Gap of an XYZ ferromagnet at its factorizing field on the centred square lattice

Spins ½ sit on the centred square lattice (each corner site has 4 axial bonds and 4 diagonal bonds; each centre site has 4 diagonal bonds). H sums a term h over the bonds: P + Q, where P projects on 3|↑↑⟩ − 5|↓↓⟩ and Q on the singlet. Bound the least nonzero level Δ in the limit of large tori.

All bounds are rounded outwards (lower ones down, upper ones up). The percentage width comes from the printed bounds.

In Pauli matrices, h = 1/2 − (8/17)XX′ − (1/34)YY′ − (2/17)(Z + Z′). The two uniform products of |↑⟩ ± (√15/5)|↓⟩ have zero energy, and overlap by 1/4 per site. This H also governs the second moments of a random circuit of Haar gates on sites of dimension 4.

Upper bounds. Call one ground state's spin 0 and the orthogonal spin 1. Then h gives 01 the energy 16/17 and 11 the energy 2/17, with amplitude −1/17 for 01 ↔ 10 and −√15/17 for 01 ↔ 11. Waves of a few flips become orthogonal to both ground states on large tori. One flip spread evenly over all sites costs 6 × 15/17 = 90/17. The normalized uniform waves of one flip on corner sites, one flip on centre sites, two on axial bonds and two on diagonal bonds have the matrix [[124/17,−4/17,−2√30/17,−2√15/17], [−4/17,64/17,0,−2√15/17], [−2√30/17,0,226/17,−2√2/17], [−2√15/17,−2√15/17,−2√2/17,160/17]], whose lowest level gives Δ ≤ 3.7071. The best one-flip Bloch wave found gives Δ ≤ 3.750. Bloch waves of all configurations within 1, 2 moves of one flip (8, 50 per cell, 0.03 s) give 3.7071, 3.7058, and 99.2% of the best one's weight is on single flips. Allowing up to 4 moves gains nothing in the first 5 digits.

Lower bounds come from H² ≥ γH. In H², products of disjoint bonds are ≥ 0, and adjacent ones obey {h,h′} ≥ −c(h + h′), with c set by the worse parity sector of three spins:
on ↑↑↑, ↓↓↑, ↓↑↓, ↑↓↓: h + h′ = [[18,−15,0,−15], [−15,42,−17,0], [0,−17,34,−17], [−15,0,−17,42]]/34, {h,h′} = [[81,−195,255,−195], [−195,425,−357,257], [255,−357,289,−357], [−195,257,−357,425]]/578, c = 4/17
Also h² = h. So the weakest bonds, the axial ones, are left with γ = 1 − 14 × 4/17 ≈ −2.3, which proves nothing.

Knabe's argument squares the star of bonds at each site, which counts each adjacent pair once and each h² twice. The star of 8 at corner sites has gap ≥ 0.925 and the star of 4 at centre sites has gap ≥ 0.866 (a root of 289x³ − 1598x² + 2587x − 1230). Then the weakest bonds, the diagonal ones, are left with γ = 0.925 + 0.866 − 1, and Δ ≥ 0.791.
The triangles of bonds have gap 26/17. Square each instead, correct the count of h², and pay c for the adjacent pairs left over. Then the weakest bonds, the axial ones, are left with γ = 2 × 26/17 − 1 − 10 × 4/17 ≈ −0.29, which proves nothing.

A semidefinite program instead splits H² − γH, sharing out its nearby products and each P and Q among clusters so that every cluster's operator is ≥ 0:
clusters added | shapes so far | unknown weights | Δ ≥ | seconds
three connected sites | 7 | 18 | 0.496 | 0.03
a site with its neighbours and all their mutual bonds | 9 | 54 | 3.685 | 6
loops of 3 and 4 sites | 10 | 58 | 3.685 | 6
all connected sets of 4 | 31 | 245 | 3.685 | 7
all connected sets of 5 | 123 | 1630 | 3.6999 | 18
two loops with a common bond, up to 7 sites | 124 | 1644 | 3.7006 | 16
Without the products of disjoint bonds, the last row would give 2.15.

So 3.7006 ≤ Δ ≤ 3.7058, a width of 0.14% of the upper bound.